Concavity in a coupling for the quantum dimer model on a graph of eight sites and 13 bonds

The bonds ⟨ij⟩ are 1–2, 1–3, 2–4, 2–5, 3–5, 3–6, 3–7, 4–7, 4–8, 5–6, 5–7, 6–7, 6–8. The states are the coverings of all sites by disjoint bonds. Each way of re-pairing two dimers has amplitude −t, and adds v to the energy of the covering that allows it. Bound the lowest eigenvalue E(v) over the whole range given, and at its midpoint the ground-state mean O of dH/dv, which is the number of possible re-pairings.
  (a) t = 3; 3 ≤ v ≤ 7
  (b) t = 1; 1 ≤ v ≤ 3
  (c) t = 1; −4 ≤ v ≤ 0
  (d) t = 1; 2 ≤ v ≤ 8

Bounds are rounded outwards (lower ones down, upper ones up). Percentages come from the rounded numbers as printed.

(a) No off-diagonal element is positive, so by Perron–Frobenius some ground state is nonnegative and has every symmetry. Up to the site permutation (1 8)(2 4)(3 6)(5 7), the amplitudes (with their weights) are ψ₁ on [1–2 3–5 4–7 6–8] (2), ψ₂ on [1–2 3–5 4–8 6–7] (1), ψ₃ on [1–2 3–6 4–8 5–7] (1), ψ₄ on [1–2 3–7 4–8 5–6] (1), ψ₅ on [1–3 2–4 5–7 6–8] (1), ψ₆ on [1–3 2–5 4–7 6–8] (1). The weight w counts the configurations that share an amplitude. H is symmetric for the squared norm Σ wψ², and ⟨H⟩ = Σ wψ(Hψ)/Σ wψ². On the amplitudes, H acts as
  (Hψ)₁ = 2vψ₁ − 3ψ₂ − 3ψ₆
  (Hψ)₂ = −6ψ₁ + 4vψ₂ − 3ψ₃ − 3ψ₄
  (Hψ)₃ = −3ψ₂ + 2vψ₃ − 3ψ₄
  (Hψ)₄ = −3ψ₂ − 3ψ₃ + 2vψ₄
  (Hψ)₅ = vψ₅ − 3ψ₆
  (Hψ)₆ = −6ψ₁ − 3ψ₅ + 3vψ₆

For any positive ψ, the lowest level is a weighted average of the entry-by-entry ratios Hψ/ψ, as the overlap of ψ with that nonnegative ground state shows. So the least ratio is a lower bound (Barta). Barta's bound at the two ends:
  at v = 3, ψ = (1, 1, 1, 1, 1, 1) gives Hψ = (0, 0, 0, 0, 0, 0) and E ≥ 0
  at v = 7, ψ = (7, 3, 2, 2, 59, 15) gives Hψ = (44, 30, 13, 13, 368, 96) and E ≥ 368/59 ≥ 6.23
A minimum of linear functions is concave, so in between E lies above the chord through these bounds: E ≥ −4.6725 + 1.5575v.

The trial state (4, 2, 2, 2, 15, 6) gives
  E ≤ [−192 − 72 − 24 − 24 − 270 − 414 + (64 + 16 + 8 + 8 + 225 + 108)v]/(32 + 4 + 4 + 4 + 225 + 36) = (−996 + 429v)/305,
so 3.115 ≤ E(5) ≤ 3.77. The midpoint's ground state is a trial state at both ends, so E(midpoint ± s) ≤ E(midpoint) ± sO. Thus (6.23 − 3.77)/2 ≤ O ≤ (3.77)/2, or 1.230 ≤ O ≤ 1.885. Numerically (uncertified) E(5) ≈ 3.764 and O ≈ 1.433, so the range is 46% of |O|.

(b) Now
  (Hψ)₁ = 2vψ₁ − ψ₂ − ψ₆
  (Hψ)₂ = −2ψ₁ + 4vψ₂ − ψ₃ − ψ₄
  (Hψ)₃ = −ψ₂ + 2vψ₃ − ψ₄
  (Hψ)₄ = −ψ₂ − ψ₃ + 2vψ₄
  (Hψ)₅ = vψ₅ − ψ₆
  (Hψ)₆ = −2ψ₁ − ψ₅ + 3vψ₆

Barta's bound at the two ends:
  at v = 1, ψ = (1, 1, 1, 1, 1, 1) gives Hψ = (0, 0, 0, 0, 0, 0) and E ≥ 0
  at v = 3, ψ = (3, 1, 1, 1, 43, 8) gives Hψ = (9, 4, 4, 4, 121, 23) and E ≥ 121/43 ≥ 2.81
The chord gives E ≥ −1.405 + 1.405v.

The trial state (2, 1, 1, 1, 13, 4) gives
  E ≤ [−20 − 6 − 2 − 2 − 52 − 68 + (16 + 4 + 2 + 2 + 169 + 48)v]/(8 + 1 + 1 + 1 + 169 + 16) = (−150 + 241v)/196,
so 1.405 ≤ E(2) ≤ 1.7. The ends then give (2.81 − 1.7) ≤ O ≤ (1.7), or 1.110 ≤ O ≤ 1.700. Numerically E(2) ≈ 1.692 and O ≈ 1.226, so the range is 48% of |O|.

(c) Now
  (Hψ)₁ = 2vψ₁ − ψ₂ − ψ₆
  (Hψ)₂ = −2ψ₁ + 4vψ₂ − ψ₃ − ψ₄
  (Hψ)₃ = −ψ₂ + 2vψ₃ − ψ₄
  (Hψ)₄ = −ψ₂ − ψ₃ + 2vψ₄
  (Hψ)₅ = vψ₅ − ψ₆
  (Hψ)₆ = −2ψ₁ − ψ₅ + 3vψ₆

Barta's bound at the two ends:
  at v = −4, ψ = (2, 15, 2, 2, 1, 2) gives Hψ = (−33, −248, −33, −33, −6, −29) and E ≥ −248/15 ≥ −16.54
  at v = 0, ψ = (30, 48, 31, 31, 11, 28) gives Hψ = (−76, −122, −79, −79, −28, −71) and E ≥ −79/31 ≥ −2.55
The chord gives E ≥ −2.55 + 3.4975v.

The trial state (3, 12, 3, 3, 0, 2) gives
  E ≤ [−84 − 144 − 45 − 45 − 12 + (36 + 576 + 18 + 18 + 12)v]/(18 + 144 + 9 + 9 + 4) = (−330 + 660v)/184,
so −9.545 ≤ E(−2) ≤ −8.96. The ends then give (−2.55 + 8.96)/2 ≤ O ≤ (−8.96 + 16.54)/2, or 3.205 ≤ O ≤ 3.790. Numerically E(−2) ≈ −8.972 and O ≈ 3.603, so the range is 16% of |O|.

(d) Now
  (Hψ)₁ = 2vψ₁ − ψ₂ − ψ₆
  (Hψ)₂ = −2ψ₁ + 4vψ₂ − ψ₃ − ψ₄
  (Hψ)₃ = −ψ₂ + 2vψ₃ − ψ₄
  (Hψ)₄ = −ψ₂ − ψ₃ + 2vψ₄
  (Hψ)₅ = vψ₅ − ψ₆
  (Hψ)₆ = −2ψ₁ − ψ₅ + 3vψ₆

Barta's bound at the two ends:
  at v = 2, ψ = (10, 5, 4, 4, 57, 18) gives Hψ = (17, 12, 7, 7, 96, 31) and E ≥ 32/19 ≥ 1.68
  at v = 8, ψ = (1, 1, 1, 1, 46, 3) gives Hψ = (12, 28, 14, 14, 365, 24) and E ≥ 365/46 ≥ 7.93
The chord gives E ≥ −0.402 + 1.041v, with its left end kept and its slope rounded down.

The trial state (0, 0, 0, 0, 10, 1) gives
  E ≤ [−10 − 10 + (100 + 3)v]/(100 + 1) = (−20 + 103v)/101,
so 4.803 ≤ E(5) ≤ 4.91. The ends then give (7.93 − 4.91)/3 ≤ O ≤ (4.91 − 1.68)/3, or 1.006 ≤ O ≤ 1.077. Numerically E(5) ≈ 4.897 and O ≈ 1.022, so the range is 6.9% of |O|.